Electron capture from Li²⁺ (n = 3) into Ne⁹⁺ (n = 8)

An electron in ℝ³ has H = −½Δ − 10/r_A − 3/r_B in atomic units, with A and B fixed R apart. In ξ = (r_A+r_B)/R and η = (r_B−r_A)/R, the level 8hσ of NeLi¹²⁺ has axial angular momentum m = 0, 2 nodes in ξ and 5 nodes in η, and 9iσ has one more in η (the names are those of the united atom). How close do their energies E come for 15 ≤ R ≤ 22?

Bounds are rounded outwards (lower ones down, upper ones up). Percentages and the tables' bounds on the gap come from the printed numbers.

A's n = 8 parabolic state with n₁ = 2, n₂ = 5 has E ≈ −25/32 − 3/R − 54/(5R²) + 216/(25R³), and B's n = 3 state with n₂ = 0 has E ≈ −1/2 − 10/R + 30/R² − 80/R³. To order 1/R these uncertified curves meet at 7/(9/32) = 24.9, and with all their terms at 17.7. Their combinations have 5 + 0 = 5 or 6 nodes in η.

With E = −2p²/R², 2r_Ar_B(H−E) is the sum of X = −∂(ξ²−1)∂ + p²(ξ²−1) − 13Rξ on ξ > 1 and Y = −∂(1−η²)∂ + p²(1−η²) − 7Rη on |η| < 1. Both levels use X's third eigenvalue α, with Y's sixth or seventh β. Those never coincide, so 8hσ and 9iσ can't cross. As α + β grows with p and vanishes at a level, the level is above a trial energy exactly when α + β > 0 there. On Laguerre and Legendre series, X and Y are diagonal plus a sum of squares. Dropping the squares beyond a cut gives exact floors under α and β, and zeroing the coefficients beyond it gives ceilings.
At R = 17.985 and p = 12.589, 8hσ has α ≤ −144.02 and β ≤ 144.00, so α + β ≤ −0.02, and 9iσ has α ≥ −144.03 and β ≥ 144.04, so α + β ≥ 0.01. In Y, 158.5(1−η²) − 125.9η crests at η = −0.40 with the value 183.5, 39.5 above 8hσ's β ≈ 144.0, so the electron has to tunnel from B to A.

At 17.985, cuts at N Laguerre and L Legendre terms give:
N | L | 8hσ | 9iσ | apart by at least | time
4 | 14 | [−1.36, −0.97] | [−1.24, −0.90] | overlap | 20 ms
4 | 16 | [−1.036, −0.973] | [−1.021, −0.951] | overlap | 20 ms
5 | 18 | [−0.997, −0.979] | [−0.982, −0.975] | overlap | 20 ms
5 | 20 | [−0.9821, −0.9798] | [−0.9813, −0.9795] | overlap | 20 ms
6 | 23 | [−0.980138, −0.980118] | [−0.979869, −0.979849] | 0.000249 | 20 ms
7 | 26 | [−0.980122, −0.980121] | [−0.979853, −0.979852] | 0.000268 | 30 ms

From 15 to 22 the two trade places. The last column has each one's probability (uncertified) of being on B's side of the crest in Y's potential.
R | 8hσ | 9iσ | gap ≤ | on B
15 | [−1.063, −1.062] | [−1.028, −1.027] | 0.036 | >0.99, 0.01
17.95 | [−0.98086, −0.98085] | [−0.98040, −0.98039] | 0.00047 | 0.90, 0.10
17.97 | [−0.98042, −0.98041] | [−0.98011, −0.98010] | 0.00032 | 0.74, 0.26
17.985 | [−0.9801216, −0.9801215] | [−0.9798525, −0.9798524] | 0.000270 | 0.49, 0.51
18 | [−0.97988, −0.97987] | [−0.97956, −0.97955] | 0.00033 | 0.24, 0.76
18.02 | [−0.97959, −0.97958] | [−0.97913, −0.97912] | 0.00047 | 0.09, 0.91
22 | [−0.939, −0.938] | [−0.902, −0.901] | 0.038 | <0.01, >0.99

A table says nothing between its rows, but the product RE falls as R grows, by the virial theorem. So on a stretch [x, y] the gap is at least (y × 9iσ's floor at y − x × 8hσ's ceiling at x)/y. For instance,
on [21.15, 22], (21.15×0.946 − 22×0.902)/22 ≥ 0.00745;
on [20.49, 21.15], (20.49×0.952 − 21.15×0.916)/21.15 ≥ 0.00629;
on [19.97, 20.49], (19.97×0.957 − 20.49×0.928)/20.49 ≥ 0.00471;
on [17.9876, 17.9902], (17.9876×0.98007 − 17.9902×0.97976)/17.9902 ≥ 0.000168;
on [17.985, 17.9876], (17.985×0.98012 − 17.9876×0.97981)/17.9876 ≥ 0.000168;
on [17.9824, 17.985], (17.9824×0.98016 − 17.985×0.97986)/17.985 ≥ 0.000158;
on [17.9798, 17.9824], (17.9798×0.98021 − 17.9824×0.9799)/17.9824 ≥ 0.000168;
on [15.56, 16.04], (15.56×1.044 − 16.04×1.009)/16.04 ≥ 0.00375;
on [15, 15.56], (15×1.062 − 15.56×1.018)/15.56 ≥ 0.00577.
62 stretches prove a gap of at least 0.000150, 111 stretches (2.5 s) prove 0.000250, and 199 stretches (4.7 s) prove 0.000265. So the least gap is in [0.000265, 0.000270], which fixes it to 1.9%; its top end is 0.054% of Li²⁺'s n = 3 binding energy.

The slopes of the two series differ by 7/R² − 81.6/R³ + 266/R⁴ = 0.0101 at R = 18.0. With that, Landau–Zener theory (no bound) gives even odds of capture in one passage at the radial speed π(0.000270)²/(2 ln 2 × 0.0101) = 1.6×10⁻⁵.